Rydberg blockade on an 18-site patch of the maple-leaf lattice, at detuning Δ = 1

18 atoms sit on a triangular grid of spacing 1 (dots are empty):
 .   .   1   .   .
   .   2   3   4   .
 5   6   7   8   9
  10  11   .  12  13
 .  14  15  16  17
   .   .   .  18   .
A radius of 1.9 blockades 58 pairs. No such pair may be doubly excited. In units of half the Rabi frequency, H = −Σ σˣᵢ − Δk on the allowed configurations, where k counts excited atoms and Δ = 1. Bound the lowest energy E₀.

Bounds, including those on Hψ/ψ, ⟨k⟩ and the cliques' levels, are rounded outwards (lower ones down, upper ones up). Widths come from the printed bounds.

Keeping the blockade only inside the cliques {1,3,4,7}, {2,5,6}, {8,9,13}, {10,11,14,15}, {12,16,17,18} enlarges the space, which can only lower the energy. Each clique is then a superatom whose drive grows as √size, with lowest level −(1 + √(1 + 4×4))/2 > −2.562 and −(1 + √(1 + 4×3))/2 > −2.303, so E₀ ≥ −3×2.562 − 2×2.303 = −12.292.

Off-diagonal elements are ≤ 0, so E₀ ≥ min Hψ/ψ for any ψ > 0 (Barta). The N(k) configurations with k excitations leave at most F(k) atoms free to be excited. Take ψ = 0.69ᵏ. Then Hψ/ψ (last column) is lowest for an excited set that leaves the most free:
k | N | such a set | its free atoms | F | −k/0.69 − k − 0.69F ≥
0 | 1 | {} | {1…18} | 18 | −12.42
1 | 18 | {1} | {5,6,8…18} | 13 | −11.42
2 | 95 | {5,14} | {1,3,4,7,8,9,12,13,16,17,18} | 11 | −12.49
3 | 171 | {1,5,14} | {8,9,12,13,16,17,18} | 7 | −12.18
4 | 97 | {5,13,14,18} | {1,3,4,7} | 4 | −12.56
5 | 14 | {1,5,8,14,17} | {} | 0 | −12.25
So this ψ gives E₀ ≥ −12.56. From above, ψ = 0.7ᵏ weights the rows by N×0.49ᵏ ≈ 1, 8.82, 22.8, 20.1, 5.59, 0.395. The unrounded weights give ⟨k⟩ ≥ 2.368, so E₀ ≤ −(1 + 2/0.7)⟨k⟩ ≤ −9.13.

Now let ψ be any function of k. Barta gives E₀ ≥ −12.32 if every ratio r(k) = ψ(k+1)/ψ(k) has F(k)r(k) ≤ 12.32 − k − k/r(k−1). Rounding each down:
  r(0) = 12.32/18 → 0.684
  r(1) = (12.32 − 1 − 1/0.684)/13 → 0.758
  r(2) = (12.32 − 2 − 2/0.758)/11 → 0.698
  r(3) = (12.32 − 3 − 3/0.698)/7 → 0.717
  r(4) = (12.32 − 4 − 4/0.717)/4 → 0.685
and finally 12.32 − 5 − 5/0.685 ≈ 0.021 ≥ 0. This is a tridiagonal eigenproblem with squared off-diagonals (k+1)F(k) = 18, 26, 33, 28, 20. Rayleigh's upper bound replaces F(k) by its mean (k+1)N(k+1)/N(k), giving 18, 2²×95/18 ≈ 21.1, 3²×171/95 ≈ 16.2, 4²×97/171 ≈ 9.08, 5²×14/97 ≈ 3.61.

Barta's and Rayleigh's bounds, each optimized separately, with parameters counted after symmetry and widths relative to the 4.8046 that driving provably gains below −5:
  ψ(k), from the two tridiagonal eigenvalues (5 parameters): [−12.3154, −9.2394], 64%
  a factor per excited atom (18 parameters): [−11.9413, −9.7125], 46%
  × a function of k (22 parameters): [−11.0729, −9.7313], 28%
  × a factor per free atom (40 parameters, 0.1 s): [−10.1158, −9.7945], 6.7%
  × pair factors at distance 2 in the blockade graph (103 parameters, 0.8 s): [−9.9142, −9.8010], 2.4%
  eigenvector (all 396 configurations): [−9.8047, −9.8046]

Eigenvectors also give E₀ ≥ −9.1135 at Δ = 0.75 and −10.5711 at 1.25. By concavity in Δ, the ground state's ⟨k⟩ lies between 4(9.8046 − 9.1135) = 2.7644 and 4(10.5711 − 9.8046) = 3.066.